Bounds on the charge dispersion of a superconducting island with Josephson energy 25 cos φ + 12 cos 2φ

A superconducting island has H = 4(n − g)² + V in units of its charging energy e²/2C, with V = 25 cos φ + 12 cos 2φ. The phase φ has period 2π, and n = −i d/dφ counts Cooper pairs, with no cut-off. The offset charge is g. V has local minima of −18.5 at φ ≈ ±2.12; a local maximum of −13.0 at φ = π; a local maximum of 37.0 at φ = 0. Bound the charge dispersion, Δ, which is the ground energy at g = ½ minus that at g = 0.

Bounds, including derived ones, are rounded outwards (lower ones down, upper ones up). The relative width of Δ's interval comes from the printed numbers.

Gauging g away makes ψ periodic at g = 0 and antiperiodic at g = ½. Let E₀ be the lowest periodic level, and E₊ and E₋ the lowest even and odd antiperiodic ones, so that Δ = min(E₊, E₋) − E₀. In z = cos φ, V = 24z² + 25z − 12. Each of these states has the sign of a known function G, so μₜ = ∫zᵗ Gψ dφ are moments of a positive measure (Handy and Bessis). Write (H − E)Gh = GR, with primes for d/dz. Then ∫GRψ = 0 for h = zᵗ is their recursion, and their Hankel minors are nonnegative.
For E₀, with G = 1 and μ₀ = 1:
  R = (4z² − 4)h″ + 4zh′ + (24z² + 25z − 12 − E)h
  24μₜ₊₂ + 25μₜ₊₁ + [4(t² − 3) − E]μₜ − 4t(t − 1)μₜ₋₂ = 0
  μ₂ = (12 + E − 25μ₁)/24
  μ₃ = (−300 − 25E + 817μ₁ + 24Eμ₁)/576
  μ₄ = (10956 + 817E + 24E² − 18025μ₁ − 1200Eμ₁)/13824
  μ₂ − μ₁² = (12 + E − 25μ₁ − 24μ₁²)/24 ≥ 0
For E₊, with G = cos(φ/2) and μ₀ = 1:
  R = (4z² − 4)h″ + (8z − 4)h′ + (24z² + 25z − 11 − E)h
  24μₜ₊₂ + 25μₜ₊₁ + [(4t² + 4t − 11) − E]μₜ − 4tμₜ₋₁ − 4t(t − 1)μₜ₋₂ = 0
  μ₂ = (11 + E − 25μ₁)/24
  μ₃ = (−179 − 25E + 697μ₁ + 24Eμ₁)/576
  μ₄ = (5651 + 577E + 24E² − 5017μ₁ − 1200Eμ₁)/13824
  μ₂ − μ₁² = (11 + E − 25μ₁ − 24μ₁²)/24 ≥ 0
For E₋, with G = sin(φ/2) and μ₀ = 1:
  R = (4z² − 4)h″ + (8z + 4)h′ + (24z² + 25z − 11 − E)h
  24μₜ₊₂ + 25μₜ₊₁ + [(4t² + 4t − 11) − E]μₜ + 4tμₜ₋₁ − 4t(t − 1)μₜ₋₂ = 0
  μ₂ = (11 + E − 25μ₁)/24
  μ₃ = (−371 − 25E + 697μ₁ + 24Eμ₁)/576
  μ₄ = (10451 + 577E + 24E² − 14233μ₁ − 1200Eμ₁)/13824
  μ₂ − μ₁² = (11 + E − 25μ₁ − 24μ₁²)/24 ≥ 0

An h with R > 0 contradicts this, and so excludes E. For G = 1 and E = −13.654,
  h = −z⁸ + 10z⁷ + 60z⁶ − 130z⁵ − 333z⁴ + 930z³ + 285z² − 2172z + 1383.3
  h′ = −8z⁷ + 70z⁶ + 360z⁵ − 650z⁴ − 1332z³ + 2790z² + 570z − 2172
  h″ = −56z⁶ + 420z⁵ + 1800z⁴ − 2600z³ − 3996z² + 5580z + 570
  R = −24z¹⁰ + 215z⁹ + 1432.346z⁸ + 356.54z⁷ − 2278.76z⁶ − 900.02z⁵ + 1027.218z⁴ + 415.22z³ − 85.41z² − 17.988z + 7.9782
R is positive for −1 < z < 1, with minimum 0.50 at z ≈ −0.924. As h > 0 too, the local energy E + R/h exceeds E, and E₀ > −13.654 (Barta).
For G = 1 and E = −13.647,
  h = z⁸ − 10z⁷ − 60z⁶ + 130z⁵ + 333z⁴ − 930z³ − 285z² + 2173z − 1381.3
  h′ = 8z⁷ − 70z⁶ − 360z⁵ + 650z⁴ + 1332z³ − 2790z² − 570z + 2173
  h″ = 56z⁶ − 420z⁵ − 1800z⁴ + 2600z³ + 3996z² − 5580z − 570
  R = 24z¹⁰ − 215z⁹ − 1432.353z⁸ − 356.47z⁷ + 2279.18z⁶ + 899.11z⁵ − 1029.549z⁴ − 384.71z³ + 160.405z² + 58.431z + 4.9989
R is positive for −1 < z < 1, with minimum 0.55 at z ≈ −0.684. Here h < 0, so the local energy E + R/h is below E, and E₀ < −13.647.
For G = sin(φ/2) and E = −13.653,
  h = −z⁸ + 100z⁷ + 170z⁶ − 1000z⁵ − 580z⁴ + 5970z³ − 2460z² − 12860z + 11987
  h′ = −8z⁷ + 700z⁶ + 1020z⁵ − 5000z⁴ − 2320z³ + 17910z² − 4920z − 12860
  h″ = −56z⁶ + 4200z⁵ + 5100z⁴ − 20000z³ − 6960z² + 35820z − 4920
  R = −24z¹⁰ + 2375z⁹ + 6289.347z⁸ + 2883.3z⁷ − 6884.99z⁶ − 6593z⁵ + 1871.26z⁴ + 2978.41z³ + 101.62z² − 282.58z + 41.511
R is positive for −1 < z < 1, with minimum 11 at z ≈ 0.165. Also h > 0, so E₋ > −13.653.
For G = sin(φ/2) and E = −13.646,
  h = z⁸ − 100z⁷ − 170z⁶ + 1000z⁵ + 590z⁴ − 5930z³ + 2450z² + 12800z − 11921
  h′ = 8z⁷ − 700z⁶ − 1020z⁵ + 5000z⁴ + 2360z³ − 17790z² + 4900z + 12800
  h″ = 56z⁶ − 4200z⁵ − 5100z⁴ + 20000z³ + 7080z² − 35580z + 4900
  R = 24z¹⁰ − 2375z⁹ − 6289.354z⁸ − 2882.6z⁷ + 7126.18z⁶ + 7796z⁵ − 288.86z⁴ − 2440.78z³ − 301.3z² + 163.8z + 57.034
R is positive for −1 < z < 1, with minimum 9.9 at z ≈ 0.411. Here h < 0, so the local energy E + R/h is below E, and E₋ < −13.646.
Together these prove only E₋ − E₀ < 0.008. The table has the best bounds found as more moments are used, each with an exactly checked h. Diagonalization guides the search for E.

moments up to | E₀ | E₊ | E₋ | Δ | seconds
z⁴ | [−16.6, −10.1] | [−11.1, −2.0] | [−15.5, −11.6] | ≤ 5 | 0.1
z⁶ | [−13.94, −13.33] | [−8.75, −8.38] | [−13.80, −13.42] | ≤ 0.52 | 0.1
z⁸ | [−13.661, −13.641] | [−8.5190, −8.5127] | [−13.658, −13.643] | ≤ 0.018 | 0.1
z¹⁰ | [−13.65090, −13.65063] | [−8.51639, −8.51610] | [−13.64962, −13.64933] | [0.00101, 0.00157] | 0.2
z¹² | [−13.6507647, −13.6507629] | [−8.5162500, −8.5162423] | [−13.6494920, −13.6494884] | [0.0012709, 0.0012763] | 0.2
z¹⁶ | [−13.65076379, −13.65076378] | [−8.51624600, −8.51624599] | [−13.64949009, −13.64949008] | [0.00127369, 0.00127371] | 0.3

The last interval for Δ has a width of 1.6×10⁻⁵ times its midpoint. At g = ½ the ground state is odd about φ = 0 in this gauge, and the first excitation energy lies in [5.13324408, 5.13324410].

The same method gives Δ as the capacitance is scaled, with V and the unit of energy kept. The factor 3 was not tried, as diagonalization gives too small a Δ there.

factor | Δ
0.5 | [0.0287970, 0.0287981]
1 | [0.00127369, 0.00127371]
2 | [0.0000203464, 0.0000203504]